A conformal image of the disc, of degree 7

The region is the image of |z| < 1 under f = z + 3z²/8 + z³/4 + z⁴/8 + z⁵/20 + z⁶/24 + z⁷/28. Bound the lowest eigenvalue λ of the continuum −∇² with a hard wall.

Bounds are rounded outwards (lower ones down, upper ones up). Gaps and percentages come from the printed bounds.

Here f′ = 1 + 3z/4 + 3z²/4 + z³/2 + z⁴/4 + z⁵/4 + z⁶/4. As (1 − z)f′ = 1 − z/4 − z³/4 − z⁴/4 − z⁷/4 has a positive real part, f is close-to-convex and so one-to-one (Kaplan). Pulled back to the disc, with z = r exp(iθ), the problem is −∇²ψ = λ|f′|²ψ. The area is π(1 + 9/32 + 3/16 + 1/16 + 1/80 + 1/96 + 1/112) ≤ 1.56310π, so with j = 2.4048255…, Faber–Krahn gives λ ≥ j²/1.56310 ≥ 3.699. The trial state 1 − r² gives λ ≤ 1/(1/6 + 3/128 + 3/320 + 1/480 + 1/3360 + 1/5376 + 1/8064) ≤ 4.947. The torsion function solves −∇²w₁ = |f′|² term by term:

source | term of w₁ | ∫source×w₁/π
1 | (1 − r²)/4 | 421/2560
9r²/16 | 9(1 − r⁴)/256 | 0.03204
9r⁴/16 | (1 − r⁶)/64 | 0.01641
r⁶/4 | (1 − r⁸)/256 | 0.00445
r⁸/16 | (1 − r¹⁰)/1600 | 0.00075
r¹⁰/16 | (1 − r¹²)/2304 | 0.00054
r¹²/16 | (1 − r¹⁴)/3136 | 0.00041
3r/2 × cos θ | 3(r − r³)/16 × cos θ | 0.03701
9r³/8 × cos θ | 3(r − r⁵)/64 × cos θ | 0.01432
3r⁵/4 × cos θ | (r − r⁷)/64 × cos θ | 0.00585
r⁷/4 × cos θ | (r − r⁹)/320 × cos θ | 0.00132
r⁹/8 × cos θ | (r − r¹¹)/960 × cos θ | 0.00048
r¹¹/8 × cos θ | (r − r¹³)/1344 × cos θ | 0.00036
3r²/2 × cos 2θ | (r² − r⁴)/8 × cos 2θ | 0.01145
3r⁴/4 × cos 2θ | 3(r² − r⁶)/128 × cos 2θ | 0.00350
3r⁶/8 × cos 2θ | (r² − r⁸)/160 × cos 2θ | 0.00118
r⁸/4 × cos 2θ | (r² − r¹⁰)/384 × cos 2θ | 0.00057
r¹⁰/8 × cos 2θ | (r² − r¹²)/1120 × cos 2θ | 0.00021
r³ × cos 3θ | (r³ − r⁵)/16 × cos 3θ | 17/7168
3r⁵/8 × cos 3θ | 3(r³ − r⁷)/320 × cos 3θ | 0.00060
3r⁷/8 × cos 3θ | (r³ − r⁹)/192 × cos 3θ | 0.00043
r⁹/4 × cos 3θ | (r³ − r¹¹)/448 × cos 3θ | 0.00022
r⁴/2 × cos 4θ | (r⁴ − r⁶)/40 × cos 4θ | 0.00040
3r⁶/8 × cos 4θ | (r⁴ − r⁸)/128 × cos 4θ | 0.00022
3r⁸/8 × cos 4θ | (r⁴ − r¹⁰)/224 × cos 4θ | 0.00017
r⁵/2 × cos 5θ | (r⁵ − r⁷)/48 × cos 5θ | 0.00019
3r⁷/8 × cos 5θ | 3(r⁵ − r⁹)/448 × cos 5θ | 0.00011
r⁶/2 × cos 6θ | (r⁶ − r⁸)/56 × cos 6θ | 0.00008

The last column adds up to m₁ ≤ 0.30010. The disc with the same torsional rigidity πm₁ has a lower level (Kohler-Jobin), so λ ≥ j²/√(8m₁) ≥ 3.7324. Iterate −∇²wₙ₊₁ = |f′|²wₙ exactly, with mₙ = ∫|f′|²wₙ/π and m₀ = area/π. Then wₙ has the energy m₂ₙ₋₁/m₂ₙ, an upper bound, and the variance m₂ₙ₋₂/m₂ₙ − (m₂ₙ₋₁/m₂ₙ)². From below, Payne–Rayner's (∫ψ)² ≥ (4π/λ)∫ψ² gives λ²ⁿ⁺¹ ≥ 4/m₂ₙ, and Temple can use λ₂ ≥ 7.39, twice Faber–Krahn's bound (Krahn–Szegő).

n | m₂ₙ₋₁ | m₂ₙ | variance | Payne–Rayner | Temple | upper | Temple's gap/upper | time so far
1 | 0.3000948 | 0.07705991 | 5.12 | 3.7303 | 2.430 | 3.895 | 38% | 4 ms
2 | 0.02042105 | 0.005439633 | 0.073 | 3.7436 | 3.734 | 3.755 | 0.56% | 30 ms
3 | 0.001450351 | 0.0003867729 | 0.00257 | 3.7455 | 3.74917 | 3.74988 | 0.019% | 0.1 s

The best mixtures of the first two, three and four iterates put λ in [3.7408, 3.7505], [3.749680, 3.749712] and [3.749708, 3.749709]. Against the last upper bound, Faber–Krahn is 1.4% too low, and Kohler-Jobin 0.46%.